A lower bound from overlapping impurity models for an acyclic C₁₂H₁₄ non-Kekulé diradical in the Hubbard model

The molecule is C₁₂H₁₄, with the SMILES [CH2]C(=C)C=CC=CC=C([CH2])C=C. Its 12 carbons, numbered in that order, have one π orbital each, and the 11 bonds are 1–2–3, 4–5–…–10, 11–12, 2–4 and 9–11. The Hamiltonian is H = −t Σ hᵢⱼ + U Σ nᵢ↑nᵢ↓, where hᵢⱼ = Σσ (c†ᵢσ cⱼσ + h.c.) hops along a bond. Here t = 1 and U = 1, so energies are in units of t.

We bound E₀, the lowest energy of this finite lattice model with 12 π electrons, by writing H as small impurity models plus free electrons.

Bounds are rounded outwards (lower ones down, upper ones up). Gaps and their percentages come from the printed numbers.

The Hückel levels are ±2.026, ±1.887, ±1.469, ±0.914, ±0.585 and 0 (twice), so 12 free electrons leave an open shell, with two in the two orbitals at 0. The best determinant found, with Sᶻ = 1, gives −10.998 and a Lanczos vector of spin 1 over 853,776 determinants gives E₀ ≤ −11.203. The difference, 0.205, serves as the correlation energy.

Let P be the spin-summed density matrix of free electrons at a temperature τ. For τ = 0.2, the best of seven tried for single atoms, the chemical potential is 0.00 and the occupations, each rounded from its full value, are over 1.99 (×3), 1.98, 1.90, 1.00 (×2), 0.10, 0.02 and under 0.01 (×3). In P, atom i is tied to just one other orbital, its bath fᵢ ∝ Σ Pᵢⱼcⱼ over j ≠ i. Since n↑n↓ = 0.5(n − 1)² + 0.5(n − 1), we take from H, for each atom, the two-orbital piece 0.5(nᵢ − 1)² − vΣσ(c†ᵢσfᵢσ + h.c.), with fᵢ normalized. What remains has no interaction, and the lowest energies of all the parts add up to a lower bound, although the fᵢ overlap. A piece's lowest energy is 0.25 − √(0.0625 + 4v²). Below, fᵢ is row i of 100P, rounded and without its smallest entries, for the first of the equivalent atoms; v is tuned; and the slack is the piece's mean in the symmetry-averaged trial state less its bound.

atoms | fᵢ ∝ | v | energy ≥ | slack
1, 3 | 62c₂ − 18c₅ + 8c₇ − 3c₉ | 0.11 | −0.0831 | 0.075
2 | 62c₁ + 62c₃ + 45c₄ − 10c₆ + 5c₈ − 3c₁₀ | 0.84 | −1.4485 | 0.018
4 | 70c₅ + 45c₂ − 21c₇ + 7c₉ − 5c₁₂ | 0.2 | −0.2217 | 0.075
5 | 70c₄ + 60c₆ − 19c₈ − 18c₁ − 18c₃ + 10c₁₀ + 3c₁₁ | 0.47 | −0.7227 | 0.017
6 | 62c₇ + 60c₅ − 13c₉ − 10c₂ + 8c₁₂ | 0.21 | −0.2388 | 0.077
7 | 67c₈ + 62c₆ − 23c₁₀ − 21c₄ + 8c₁ + 8c₃ − 8c₁₁ | 0.41 | −0.6073 | 0.019
8 | 67c₇ + 50c₉ − 19c₅ − 16c₁₂ + 5c₂ | 0.21 | −0.2388 | 0.074
9 | 72c₁₀ + 50c₈ + 42c₁₁ − 13c₆ + 7c₄ − 3c₁ − 3c₃ | 0.49 | −0.7614 | 0.019
10 | 72c₉ − 30c₁₂ − 23c₇ + 10c₅ − 3c₂ | 0.16 | −0.1561 | 0.061
11 | 88c₁₂ + 42c₉ − 8c₇ + 3c₅ | 0.49 | −0.7614 | 0.010
12 | 88c₁₁ − 30c₁₀ − 16c₈ + 8c₆ − 5c₄ | 0.29 | −0.3816 | 0.014

The 12 pieces add up to at least −5.7045. H's one-body matrix less theirs has eigenvalues e = ±1.263, ±0.997, ±0.623, ±0.177, ±0.002 and 0 (twice), and the remainder is Σ e(n − 1) over those orbitals. With 12 electrons Σ e(n − 1) is at least −6.124, so E₀ ≥ −6.124 − 5.7045 = −11.8285. The 12 pieces' slacks add up to 0.534, which is 85% of the 0.6255 between this and the upper bound.

With P unrounded, τ sets how far the baths reach. A piece can also be a bond with its baths (orthogonalized to it and each other), any one-body terms and tuned shares of U. Each bound is found and verified in about 0.4 s for atoms and 2.0 s for bonds, and gaps are shares of the correlation energy.

τ | neighbours' share of Σ Pᵢⱼ², i ≠ j | E₀ ≥ from 12 atoms | gap | E₀ ≥ from 11 bonds | gap
0.1 | 90% | −11.838 | 310% | −11.454 | 122%
0.2 | 92% | −11.824 | 303% | −11.444 | 118%
0.3 | 94% | −11.829 | 305% | −11.433 | 112%
0.5 | 97% | −11.920 | 350% | −11.428 | 110%
0.7 | 99% | −12.019 | 398% | −11.447 | 119%
1 | 99.6% | −12.107 | 441% | −11.473 | 132%
2 | >99.9% | −12.196 | 484% | −11.502 | 146%

At τ = 0.5, the 12 connected triples with their baths (up to six orbitals, 37 s) give E₀ ≥ −11.312, a gap of 53%. Without baths, the bounds and gaps are −13.761 (1248%) for atoms, −12.873 (815%) for bonds, −12.068 (422%) for triples and −11.514 (152%) for connected sets of four. At best, −11.312 ≤ E₀ ≤ −11.203. At other U, the best of those temperatures give:

U | best determinant | E₀ ≤ | τ | E₀ ≥ from atoms | gap | τ | E₀ ≥ from bonds | gap
0.5 | −12.369 | −12.422 | 0.1 | −12.734 | 589% | 0.1 | −12.527 | 198%
2 | −8.428 | −9.125 | 0.5 | −10.304 | 169% | 0.7 | −9.485 | 52%
4 | −5.124 | −6.259 | 1 | −7.948 | 149% | 1 | −6.701 | 39%
8 | −2.702 | −3.589 | 2 | −5.036 | 163% | 2 | −3.938 | 39%